Consistent marginals for the spin-½ XX triangular tube

Each cell n ∈ ℤ has spins aₙ, bₙ and cₙ of length ½ (ħ = 1), and

H = Σₙ [aˣₙaˣₙ₊₁ + aʸₙaʸₙ₊₁ + bˣₙbˣₙ₊₁ + bʸₙbʸₙ₊₁ + cˣₙcˣₙ₊₁ + cʸₙcʸₙ₊₁ + 2 (aˣₙbˣₙ + aʸₙbʸₙ + bˣₙcˣₙ + bʸₙcʸₙ + aˣₙcˣₙ + aʸₙcʸₙ)].

Bound the ground-state energy per cell, e, by requiring a cluster's density matrix to look translation invariant.

Gaps and percentages come from the printed, rounded numbers, unless stated otherwise.

On the consecutive sites a₁, b₁, c₁, a₂, b₂, c₂, a₃ (written a₁…a₃), sharing each term equally among its copies gives

K = (1/2) (aˣ₁aˣ₂ + aʸ₁aʸ₂ + aˣ₂aˣ₃ + aʸ₂aʸ₃) + bˣ₁bˣ₂ + bʸ₁bʸ₂ + cˣ₁cˣ₂ + cʸ₁cʸ₂ + aˣ₁bˣ₁ + aʸ₁bʸ₁ + aˣ₂bˣ₂ + aʸ₂bʸ₂ + bˣ₁cˣ₁ + bʸ₁cʸ₁ + bˣ₂cˣ₂ + bʸ₂cʸ₂ + aˣ₁cˣ₁ + aʸ₁cʸ₁ + aˣ₂cˣ₂ + aʸ₂cʸ₂,

whose translates add up to H. The sectors of K begin at −1.9900 for total Sᶻ = ±½ (35 states), −1.610 for ±3/2 (21), −1 for ±5/2 (7) and 0 for ±7/2 (1). So e ≥ −1.9900 (bounds are verified and rounded outwards). Averaged over translations, the true state has the same reduced density matrix (marginal) on a₁…a₂ and a₂…a₃, and minimizing ⟨K⟩ under that condition raises the bound to −1.9604. To see what matters, each row below requires one more operator to have the same mean on all its copies in the cluster. Each was picked for its gain and simplicity, from up to 13 tried at that step.

operator | copies' means in the previous optimal density matrix | e ≥ | part of the full gain so far | lost if only this row is dropped (from unrounded values)
aˣₙaˣₙ₊₁ + aʸₙaʸₙ₊₁ | −0.335, −0.273 | −1.9877 | 8% | 12%
(aₙ·bₙ)(cₙ·aₙ₊₁) | −0.004, 0.011 | −1.9866 | 11% | 29%
(aₙ·cₙ)(bₙ·aₙ₊₁) | −0.008, 0.015 | −1.9832 | 23% | 29%
(aₙ·aₙ₊₁)(bₙ·cₙ) | 0.110, 0.073 | −1.9744 | 53% | 26%
cᶻₙaᶻₙ₊₁ | 0.013, 0.003 | −1.9739 | 54% | 6%
aᶻₙaᶻₙ₊₁ | −0.088, −0.091 | −1.9731 | 57% | 7%
bᶻₙaᶻₙ₊₁ | 0.015, −0.001 | −1.9713 | 63% | 6%

The multipliers of these conditions add terms that cancel between translates. Rounded, they give the certificate

K′ = −0.15 (aˣ₁aˣ₂ + aʸ₁aʸ₂) + 1.15 (aˣ₂aˣ₃ + aʸ₂aʸ₃) + bˣ₁bˣ₂ + bʸ₁bʸ₂ + cˣ₁cˣ₂ + cʸ₁cʸ₂ + aˣ₁bˣ₁ + aʸ₁bʸ₁ + aˣ₂bˣ₂ + aʸ₂bʸ₂ + bˣ₁cˣ₁ + bʸ₁cʸ₁ + bˣ₂cˣ₂ + bʸ₂cʸ₂ + aˣ₁cˣ₁ + aʸ₁cʸ₁ + aˣ₂cˣ₂ + aʸ₂cʸ₂ − 0.75 (a₁·b₁)(c₁·a₂) + 0.75 (a₂·b₂)(c₂·a₃) − 0.75 (a₁·c₁)(b₁·a₂) + 0.75 (a₂·c₂)(b₂·a₃) + 0.4 (a₁·a₂)(b₁·c₁) − 0.4 (a₂·a₃)(b₂·c₂) + 0.2 cᶻ₁aᶻ₂ − 0.2 cᶻ₂aᶻ₃ + 0.7 aᶻ₁aᶻ₂ − 0.7 aᶻ₂aᶻ₃ + 0.2 bᶻ₁aᶻ₂ − 0.2 bᶻ₂aᶻ₃.

The sectors of K′ begin at −1.97131 for total Sᶻ = ±½, −1.640 for ±3/2, −1.001 for ±5/2 and 0 for ±7/2. So e ≥ −1.9714. The last row's −1.9713 uses the multipliers before rounding, and the full −1.9604 uses all the conditions, in separate certificates.

Matrix-product states of bond dimension χ give e ≤ −1.510 (χ = 2), −1.631 (χ = 4), −1.668 (χ = 8), −1.690 (χ = 16) and −1.695 (χ = 32). The best product state found has −1.500, so the correlation energy is about 0.195. The table's three lower bounds impose no condition, equal means for the terms of H, and equal marginals. The gap from the third to −1.695 is given relative to the correlation energy.

best cluster tried of each length | states | no condition | terms of H | marginals | gap | time
a₁…c₂ | 64 | −2.119 | −2.119 | −2.119 | 217% | 0.07 s
a₁…a₃ | 128 | −1.9900 | −1.986 | −1.9604 | 136% | 0.1 s
a₁…b₃ | 256 | −2.069 | −1.901 | −1.882 | 96% | 0.3 s
b₁…a₄ | 512 | −1.983 | −1.796 | −1.780 | 44% | 0.8 s
a₁…a₄ | 1024 | −1.822 | −1.782 | −1.770 | 38% | 6 s

Hence −1.770 ≤ e ≤ −1.695. The lower bound comes from the marginals on a₁…a₄, by a separate certificate that is not printed. On a₁…a₄, operators outside H close 14% of the gap left at −1.782.

uncertified mean (a selection) | optimum on 7 spins | on 10 | trial state
aˣₙaˣₙ₊₁ + aʸₙaʸₙ₊₁ | −0.318 | −0.302 | −0.274
bˣₙbˣₙ₊₁ + bʸₙbʸₙ₊₁ | −0.405 | −0.299 | −0.274
cˣₙcˣₙ₊₁ + cʸₙcʸₙ₊₁ | −0.405 | −0.299 | −0.274
aˣₙbˣₙ + aʸₙbʸₙ | −0.143 | −0.137 | −0.146
bˣₙcˣₙ + bʸₙcʸₙ | −0.130 | −0.160 | −0.146
aˣₙcˣₙ + aʸₙcʸₙ | −0.143 | −0.137 | −0.146
(aₙ·bₙ)(cₙ·aₙ₊₁) | 0.004 | 0.009 | −0.004
(aₙ·cₙ)(bₙ·aₙ₊₁) | 0.004 | 0.009 | −0.004

The optimum has entropy 1.13 bits on a₁…a₃ but 2.72 on a₁…a₂, a drop that no translation-invariant state can have. On a₁…a₄ the drop is 1.0 bits.

With coefficient g on O = aˣₙbˣₙ + aʸₙbʸₙ + bˣₙcˣₙ + bʸₙcʸₙ + aˣₙcˣₙ + aʸₙcʸₙ, equal marginals within b₁…a₄ and freshly optimized trial states with χ ≤ 16 give:

g | e ≥ | e ≤ | product state | gap | ⟨O⟩ at the optimum | in the trial state
0.5 | −1.182 | −1.086 | −0.938 | 65% | −0.334 | −0.349
1 | −1.364 | −1.273 | −1.125 | 61% | −0.388 | −0.393
2 | −1.780 | −1.690 | −1.500 | 47% | −0.437 | −0.436
3 | −2.229 | −2.140 | −1.875 | 34% | −0.459 | −0.459
4 | −2.696 | −2.606 | −2.250 | 25% | −0.472 | −0.472